Bounds from concavity in the pair-hopping model on a chain with pentagons and five sites per cell at n = 9/10

Spin-½ electrons move on an infinite one-dimensional lattice with sites A, B, C, D and E in each cell. Each cell's bonds, with the far end's cell offset in brackets, are of four types:
  α: A–E
  β: B–C, C–B(1)
  γ: B–E, B–A(1)
  δ: C–D
Coordination numbers are 2 for A and E, 4 for B, 3 for C, and 1 for D.

  H = Σ_bonds [−t T_ij − W P_ij] + Σ_sites U d_i,

with T_ij = Σ_σ (c†_iσ c_jσ + h.c.), n_i = n_i↑ + n_i↓, d_i = n_i↑ n_i↓ and P_ij = c†_i↑ c†_i↓ c_j↓ c_j↑ + h.c. Here t = 1, W = 2 and U = −2. There are n = 9/10 electrons per site, or 9/2 per cell, and e is the ground-state energy per site. What do energy bounds at other values of U prove about w = ⟨∂H/∂U⟩ per site, in any ground state at U = −2?

Bounds on e and w are rounded outwards (lower ones down, upper ones up). Gaps come from the printed numbers.

Here w = 0.4⟨d_i on A and E⟩ + 0.2⟨d_i on B⟩ + 0.2⟨d_i on C⟩ + 0.2⟨d_i on D⟩, averaged over equivalent terms. The ground state at U = −2 is a trial state at any other U, so e(U) ≤ e(−2) + (U + 2)w. A lower bound at a larger U therefore limits w from below, and one at a smaller U from above.

Lower bounds come from Anderson's argument. In a symmetry-averaged state equivalent terms have equal means, so one cell of H − μ Σ n_i has the same mean as any cluster operator h with the same total coefficient for each type of term. That mean is at least the lowest level of h over all particle numbers, or the sum of these if several clusters share h. The equivalent sites are A ~ E. The coefficients are optimized on the sites B0 C0 A1 E1 (I) and B0 C0 D0 B1 (II), and then on B0 C0 D0 E0 A1 B1 E1, there with T_ij and S_i·S_j allowed on further pairs (S_i the spin at i), in 2 s a point. Sites are named by position, so B1 is site B of cell 1. Upper bounds are from matrix-product states of bond dimension up to 56. The gap between the two is given relative to the energy that the upper bound gains over uncorrelated sites, filled at random so as to minimize just the on-site terms.

At U = −2, with sites numbered from 1 as listed, the coefficients on four sites, at μ = −1.53, round to
  h on I = −T_34 − 0.62 T_12 − 2 T_13 − 2 P_34 − 1.29 P_12 − 4 P_13 − 4.3 d_3 + 0.3 d_4 − 3.43 d_1 + 0.79 d_2 + 2.84 n_3 + 0.22 n_4 + 2.07 n_1 − 0.09 n_2.
  h on II = −1.38(T_12 + T_24)/2 − T_23 − 2.71(P_12 + P_24)/2 − 2 P_23 + 1.43(d_1 + d_4)/2 − 2.79 d_2 − 2 d_3 − 0.54(n_1 + n_4)/2 + 1.62 n_2 + 1.53 n_3.
With 0, 1, 2, … electrons the lowest levels are about 0.00, −0.58, −5.375, −5.374, −5.372, −4.65, −4.00, 2.02, 3.44 on I; 0.00, −0.76, −3.303, −3.305, −3.306, −2.75, −2.51, 0.81, 1.86 on II. The proved minima give e ≥ [−5.3755 − 3.3062 − 1.53 × 4.5]/5 ≥ −3.114. A separate certificate, not shown, has less rounded coefficients, and its own minima over all particle numbers give −3.113.

At U = −4, the coefficients on four sites, at μ = −2.54, round to
  h on I = −T_34 − 0.66 T_12 − 2 T_13 − 2 P_34 − 1.33 P_12 − 4 P_13 − 8.37 d_3 + 0.37 d_4 − 5.56 d_1 + 0.85 d_2 + 4.89 n_3 + 0.19 n_4 + 3.13 n_1 − 0.13 n_2.
  h on II = −1.34(T_12 + T_24)/2 − T_23 − 2.67(P_12 + P_24)/2 − 2 P_23 + 1.56(d_1 + d_4)/2 − 4.85 d_2 − 4 d_3 − 0.59(n_1 + n_4)/2 + 2.67 n_2 + 2.54 n_3.
The levels are about 0.00, −0.33, −5.013, −5.012, −5.012, −4.29, −3.64, 2.46, 3.45 on I; 0.00, −0.60, −3.017, −3.018, −3.023, −2.47, −2.20, 1.12, 1.95 on II. The proved minima give e ≥ [−5.0128 − 3.0228 − 2.54 × 4.5]/5 ≥ −3.894. A separate certificate with less rounded coefficients gives −3.893.

The table's other lower bounds, including all those on 7 sites, come from separate certificates that are not shown. Unless stated otherwise, what follows uses the better lower bound in each row.
U | lower bound, 4 sites | lower bound, 7 sites | upper bound | uncorrelated sites | gap
−8 | −5.555 | −5.350 | – | – | –
−6 | −4.712 | −4.495 | – | – | –
−4 | −3.893 | −3.658 | −3.525 | −1.800 | 7.7%
−3 | −3.497 | −3.251 | – | – | –
−2 | −3.113 | −2.853 | −2.714 | −0.900 | 7.7%
−1.5 | −2.927 | −2.660 | – | – | –
−1 | −2.745 | −2.471 | −2.328 | −0.450 | 7.6%
−0.5 | −2.569 | −2.288 | – | – | –
0 | −2.421 | −2.119 | – | – | –

The chords from U = −2 are:
  to −8: w ≤ (−2.714 + 5.350)/6 ≤ 0.440
  to −6: w ≤ (−2.714 + 4.495)/4 ≤ 0.446
  to −4: w ≤ (−2.714 + 3.658)/2 ≤ 0.472
  to −3: w ≤ (−2.714 + 3.251) ≤ 0.537
  to −1.5: w ≥ (−2.660 + 2.714)/0.5 ≥ 0.108
  to −1: w ≥ (−2.471 + 2.714) ≥ 0.243
  to −0.5: w ≥ (−2.288 + 2.714)/1.5 ≥ 0.284
  to 0: w ≥ (−2.119 + 2.714)/2 ≥ 0.297
So 0.297 ≤ w ≤ 0.440, from U = 0 and −8. The trial state has 0.394 (uncertified). With four sites the range is 0.146 to 0.474. The short chord to −1.5 is not the best, and over so small a step the gap 0.139 amounts to 0.28 in w.

At U = −4 the best chords go to −0.5 and −8: w ≥ (−2.288 + 3.525)/3.5 ≥ 0.353 and w ≤ (−3.525 + 5.350)/4 ≤ 0.457, against 0.415 in the trial state.
At U = −1 the best chords go to 0 and −8: w ≥ (−2.119 + 2.328) ≥ 0.209 and w ≤ (−2.328 + 5.350)/7 ≤ 0.432, against 0.376 in the trial state.
These two ranges overlap, so they do not prove that w changes at all. Concavity also fills in the table: e(−1.75) is at least the average of −2.853 and −2.660, so at least −2.757, and at most −2.714 + 0.25 × (0.440) ≤ −2.604.